The one-dimensional soft-Coulomb model of [Li–He]²⁺

Three electrons on a continuous line repel by w(r) = 1/√(r² + 1), in atomic units. Fixed nuclei of charges 3 and 2 at x = −0.5 and 0.5 attract each with v(x) = −3/√((x + 0.5)² + 1) − 2/√((x − 0.5)² + 1). E is the lowest doublet, and E′ the lowest quartet. Nuclear repulsion is not included.

Bounds, including those on v, orbital energies and Onsager's cost, are rounded outwards (lower ones down, upper ones up). Gaps and the percentage recovered come from the printed numbers.

Cutting the line at ±10 with Neumann conditions can only lower E, and v ≥ −0.504 outside. With one, two or three electrons out there, their repulsion dropped and the rest bounded as below, the energy is at least −6.917 − 0.504 = −7.421, −3.857 − 2 × 0.504 = −4.865 or −3 × 0.504 = −1.512. So a lower bound for |x| < 10 holds on the whole line, up to −7.421.

At the nuclei, v(−0.5) = −3 − 2/√2 = −4.414 and v(0.5) = −3/√2 − 2 = −4.121. Inside the cuts, orbitals 1 to 8 have energies of at least −3.857, −2.693, −1.867, −1.350, −1.009, −0.782, −0.631, −0.532. Dropping w gives E ≥ −2 × 3.857 − 2.693 = −10.407.

Onsager: w is positive definite, so the three electrons with countercharges 1.4 and 1.1 at −0.5 and 0.5 have energy ≥ 0, self-terms included. In place of their repulsion, v becomes −1.6/√((x + 0.5)² + 1) − 0.9/√((x − 0.5)² + 1), at a cost of ½(3 + 1.4² + 1.1²)w(0) + 1.54w(1) ≤ 4.174. The new levels inside the cuts give E ≥ −2 × 1.816 − 1.080 − 4.174 = −8.886, recovering 76% of w's effect (about 2.00).

A preliminary trial state gives E ≤ −8.4. Bazley's inequality w ≥ P[P(w + c)⁻¹P]⁻¹P − c holds for any projection P and shift c > 0. If P keeps the orbital products with energy under the cutoff −8.4 + 3c, all others stay at or above −8.4, and a finite matrix gives the bound. Projected singly, the pairs in the orbitals (1,1,2), even or odd under exchange, would trade means for harmonic means:
pair | number | ⟨w⟩ | 1/⟨1/(w + 0.15)⟩ − 0.15
(1,1) even | 1 | 0.809 | 0.772
(1,2) odd | 1.5 | 0.675 − 0.098 ≈ 0.577 | 0.541
(1,2) even | 0.5 | 0.675 + 0.098 ≈ 0.773 | 0.726
First order is about −10.407 + 0.809 + 1.5 × 0.577 + 0.5 × 0.773 ≈ −8.346. The cutoff −7.95 keeps twelve doublets and gives −8.429. The best trial state's main configurations in the first eight orbitals have these uncertified weights.
orbitals | energy | in that matrix's lowest state | in the best trial state (hard-wall orbitals)
(1,1,2) | −2 × 3.857 − 2.693 = −10.407 | 0.9627 | 0.9563
(1,1,4) | −2 × 3.857 − 1.350 = −9.064 | 0.0228 | 0.0254
(1,2,3) | −3.857 − 2.693 − 1.867 = −8.417 | 0.0131 | 0.0156
(1,1,6) | −2 × 3.857 − 0.782 = −8.496 | 0.0008 | 0.0010
(1,2,5) | −3.857 − 2.693 − 1.009 = −7.559 | left out | 0.0004
(1,1,8) | −2 × 3.857 − 0.532 = −8.246 | 0.0002 | 0.0003
all others | – | 0.0004 | 0.0010

Rayleigh–Ritz with walls at ±10 gives upper bounds, and gaps are relative to w's effect, 2.00.
c | cutoff | Neumann states | lower | upper | gap | time
0.15 | −7.95 | 12 | −8.429 | −8.404 | 1.3% | 20 ms
0.5 | −6.9 | 32 | −8.4167 | −8.4066 | 0.51% | 30 ms
1 | −5.4 | 96 | −8.4108 | −8.4080 | 0.14% | 70 ms
2 | −2.4 | 564 | −8.40896 | −8.40852 | 0.022% | 0.25 s
So −8.40896 ≤ E ≤ −8.40852. The trial state has ⟨Σw⟩ ≈ 1.92 and largest natural occupations 1.9946, 0.9995, 0.0051, 0.0008, with 1.63 and 1.37 electrons nearest to x = −0.5 and 0.5.

The same method encloses the other state.
state | bound without w (inside the cuts) | main orbitals and weight | lower | upper | minus E
lowest quartet | −8.417 | (1,2,3), 93% | −6.961993 | −6.961894 | [1.446527, 1.447066]

Moving the two nuclei gives:
distance | nuclear repulsion | that plus E | E′ − E
0.5 | 6w(0.5) = 5.3666 | [−3.33425, −3.33374] | [1.60935, 1.61032]
1 | 6w(1) = 4.242641 | [−4.16632, −4.16587] | [1.446527, 1.447066]
1.5 | 6w(1.5) = 3.3282 | [−4.69680, −4.69600] | [1.23787, 1.23904]
2.5 | 6w(2.5) = 2.2283 | [−5.05828, −5.05774] | [0.88270, 0.88388]
The total falls at each step outwards.